Quantum bond vibrations in a C₁₄H₈ skeleton with two four-membered rings, one six-membered ring and one eight-membered ring

In a Su–Schrieffer–Heeger model without Coulomb terms, 14 π electrons in all, each of spin ½, move on 14 carbon atoms, bonded along 1–2–3–4–5–6–1, 2–13–14–11–12–13, 3–12, 4–7–8–9–10–11. The one-electron matrix h has −t on each of the 17 bonds, and each t is the coordinate of its own untruncated oscillator, with the potential (t − 1)²/κ and the quantum ω. In units of an unstrained bond's hopping, κ = 0.4 and ω = 0.05. Enclose the ground energy E, counted from the free oscillators' zero-point energy.

Bounds are rounded outwards (lower ones down, upper ones up), and both terms of a bond's energy are rounded so as to lower it. The tables' gaps come from the printed numbers.

At t = 1, det(x + h) = x²(x¹² − 17x¹⁰ + 106x⁸ − 309x⁶ + 437x⁴ − 279x² + 60). The occupied Hückel levels are −2.648, −1.938, −1.773, −1.260, −1.041, −0.650, 0, which before rounding give −18.616. A Lewis structure that doubles 1–6, 2–13, 3–12, 4–5, 7–8, 9–10, 11–14, at t = 1.4, gives E ≤ −7·2.4 = −16.8.

At any geometry the electrons' energy is at least −tr|X|, with X = h − μ, and tr|X| ≤ tr(A + XA⁻¹X)/2 for every matrix A > 0. That is quadratic in the t's, so H lies above a set of softened harmonic oscillators. For μ = 0 and a diagonal A, each atom adds −A/2. A bond gains −ct², with c the mean of 1/A on its two atoms, and its ground energy is −c/(1 − κc) + (ω/2)(√(1 − κc) − 1).
A = 2, as in McClelland's bound, gives E ≥ −14·1 − 17(0.625 + 0.0027) = −24.6709. Better, take A = 1.8 on the eight atoms with two bonds and 2.1 on the six atoms with three bonds:
five bonds of type 2–2: c = 5/9, 1 − κc = 7/9, energy −0.7143 − 0.003
six bonds of type 2–3: c = 65/126, 1 − κc = 50/63, energy −0.65 − 0.0028
six bonds of type 3–3: c = 10/21, 1 − κc = 17/21, energy −0.5883 − 0.0026
So E ≥ −(8·1.8 + 6·2.1)/2 − 5·0.7173 − 6·0.6528 − 6·0.5909 = −24.5487.

From above, relaxing the bonds to t = 1 + κp, with p the bond order, moves the levels to −3.17, −2.36, −2.20, −1.56, −1.27, −0.91, −0.19, at an elastic cost of 2.365. From the unrounded levels, that determinant gives E ≤ −20.947, and mixing in states with one phonon and one electron–hole pair gives E ≤ −20.968 (30 ms). The unrounded levels' HOMO–LUMO gap goes from 0 to 0.373. The tables give upper minus lower bound relative to the upper bound's gain over Hückel, here 2.352. The choice A = |X|, with μ at the Fermi level, makes the inequality exact at one geometry. At the relaxed one its diagonal is 1.58, 1.86, 1.85, 1.91, 1.57, 1.65, 1.54, 1.61, 1.58, 1.57, 1.81, 1.57, 1.72, 1.48. The first two rows are worked above, and the last bound is a separate certificate with a full matrix A.
A | E ≥ | gap
a number | −24.6709 | 157%
by number of bonds | −24.5487 | 152%
|X| with every t ≈ 1.22 | no bound: A is singular | undefined
|X| at the relaxed geometry | no bound: the oscillators are unstable | undefined
optimized (40 ms) | −21.093 | 5.3%

The optimized A leaves frequencies of 0.12 to 0.91 times ω. Against the determinant it loses 0.146, 9.9% of that in the potential's minimum and 90.1% in zero-point energy, while the phonon admixture gains 0.021. Uncertified:
bonds | relaxed t | mean t in the lower bound
1–2 | 1.19 | 1.22
1–6 | 1.31 | 1.28
2–3, 3–4 | 1.20 | 1.20
2–13 | 1.22 | 1.19
3–12 | 1.21 | 1.21
4–5 | 1.28 | 1.25
4–7, 11–14 | 1.14 | 1.17
5–6 | 1.21 | 1.24
7–8 | 1.34 | 1.31
8–9, 10–11 | 1.16 | 1.19
9–10 | 1.34 | 1.30
11–12 | 1.30 | 1.23
12–13 | 0.99 | 1.05
13–14 | 1.33 | 1.30

one change | range of relaxed t | E ≥, relaxed A | E ≥, optimized A | E ≤ | gap
ω = 0.03 | as above | unstable | −21.040 | −20.960 | 3.4%
ω = 0.3 | as above | unstable | −21.636 | −21.055 | 24%
ω = 0.5 | as above | unstable | −21.986 | −21.111 | 35%
ω = 1 | as above | unstable | −22.743 | −21.221 | 58%
κ = 0.1 | 1.00 to 1.08 | unstable | −19.281 | −19.198 | 14%
κ = 0.2 | 1.00 to 1.17 | unstable | −19.887 | −19.785 | 8.7%
κ = 0.3 | 1.00 to 1.25 | unstable | −20.489 | −20.375 | 6.5%
κ = 1.2 | 0.86 to 2.09 | unstable | −26.022 | −25.825 | 2.7%
κ = 1.5 | 0.79 to 2.38 | unstable | −27.911 | −27.687 | 2.5%